Anisotropic chiral Rabi model with a Kerr term: bounds on ⟨a†a⟩

A doublet (σz = ±1, σ₊ = σ₋† = |↑⟩⟨↓|) couples to untruncated oscillators a and b. In units of a's quantum,
H = a†a + 0.5b†b + σz + 0.05a†²a² + (aσ₊ + a†σ₋) + 0.4(b†σ₊ + bσ₋).
Enclose ⟨a†a⟩ in the lowest of the states that H connects to |0,1,↓⟩ (no quanta in a, one in b).

Bounds are rounded outwards (lower ones down, upper ones up), and pivots are rounded down. Widths come from the printed numbers.

aσ₊ annihilates |0,1,↓⟩, and b†σ₊ and a†σ₋ alternately generate |0,1,↓⟩, |0,2,↑⟩, |1,2,↓⟩, |1,3,↑⟩, |2,3,↓⟩, …. In this chain d(n) = ⟨n|H|n⟩ and β(n) = ⟨n−1|H|n⟩², counting sites from 0.
|j,j+1,↓⟩: d(2j) = j + 0.5(j+1) − 1 + 0.05j(j−1) = 0.05j² + 1.45j − 0.5, β(2j) = j.
|j,j+2,↑⟩: d(2j+1) = j + 0.5(j+2) + 1 + 0.05j(j−1) = 0.05j² + 1.45j + 2, β(2j+1) = 0.16(j+2).
Thus d = −0.5, 2, 1, 3.5, 2.6, 5.1, 4.3, 6.8, … and β = 0, 0.32, 1, 0.48, 2, 0.64, 3, 0.8, ….

The lowest state is a trial state for H + εa†a, whose lowest level therefore obeys E(ε) ≤ E(0) + ε⟨a†a⟩. So E(0) is needed from above, and E(±ε) from below. The state ψ = (200, −56, 37, −7, 3) has Σψ² = 44563 and Σdψ² = −20000 + 6272 + 1369 + 171.5 + 23.4 = −12164.1, and the links subtract 2(11200√0.32 + 2072√1 + 259√0.48 + 21√2) ≥ 17233.6, so ⟨H⟩ ≤ (−12164.1 − 17233.6)/44563 ≤ −0.6596. Its own value of a†a, (1369 + 49 + 18)/44563 ≈ 0.0322, is no bound.

For ε = 0.05, d(2j) = 0.05j² + 1.5j − 0.5 and d(2j+1) = 0.05j² + 1.5j + 2. For any weight q > 0, a link can lower the energy by at most qψ(n)² + (β/q)ψ(n−1)², by a completed square. So H ≥ diag R, with R(n) = d(n) − q(n) − β(n+1)/q(n+1) and q(0) = 0. The weights q(2j) = j and q(2j+1) = j+2 give
R(2j) = 0.05j² + 1.5j − 0.5 − j − 0.16 = 0.05j² + 0.5j − 0.66,
R(2j+1) = 0.05j² + 1.5j + 2 − (j+2) − 1 = 0.05j² + 0.5j − 1.
Beyond site 4, R(n) ≥ R(5) = 0.2 ≥ x = −0.6583, so there the pivots of H − x, eliminated inwards by p(n) = d(n) − x − β(n+1)/p(n+1), are at least q(n). From q(5) = 4, rounding down:
p(4): 3.3583 − 0.64/4 → 3.1983
p(3): 4.2083 − 2/3.1983 → 3.5829
p(2): 1.7083 − 0.48/3.5829 → 1.5743
p(1): 2.6583 − 1/1.5743 → 2.023
p(0): 0.1583 − 0.32/2.023 → 0.0001
All are positive, so E(0.05) ≥ −0.6583.

For ε = −0.05, d(2j) = 0.05j² + 1.4j − 0.5 and d(2j+1) = 0.05j² + 1.4j + 2. The same q gives R(2j) = 0.05j² + 0.4j − 0.66 and R(2j+1) = 0.05j² + 0.4j − 1. Beyond site 4, R(n) ≥ R(5) = 0 ≥ x = −0.6616, and from q(5) = 4:
p(4): 3.1616 − 0.64/4 → 3.0016
p(3): 4.1116 − 2/3.0016 → 3.4452
p(2): 1.6116 − 0.48/3.4452 → 1.4722
p(1): 2.6616 − 1/1.4722 → 1.9823
p(0): 0.1616 − 0.32/1.9823 → 0.0001
So E(−0.05) ≥ −0.6616.

Hence ⟨a†a⟩ ≥ (−0.6583 + 0.6596)/0.05 = 0.026 and ⟨a†a⟩ ≤ (−0.6596 + 0.6616)/0.05 = 0.04. With more digits in the energies, and ⟨a†a⟩ ≈ 0.0325 as the scale:
last site kept | ε | lower | upper | width/⟨a†a⟩
2 | ±0.1 | −0.016 | 0.081 | 3.0
2 | ±0.01 | −0.43 | 0.49 | 28
2 | ±0.001 | −4.51 | 4.58 | 280
4 | ±0.1 | 0.0295 | 0.0360 | 0.20
4 | ±0.01 | 0.0284 | 0.0366 | 0.25
4 | ±0.001 | −0.006 | 0.071 | 2.4
8 | ±0.1 | 0.0299 | 0.0356 | 0.18
8 | ±0.01 | 0.03220 | 0.03277 | 0.018
8 | ±0.001 | 0.032455 | 0.032512 | 0.0018

The curvature −E″(0) ≈ 0.056 adds about 0.056|ε| to the width at small ε, while errors in the energies are divided by |ε|. From the row with last site 8 and ε = ±0.001, 0.032455 ≤ ⟨a†a⟩ ≤ 0.032512.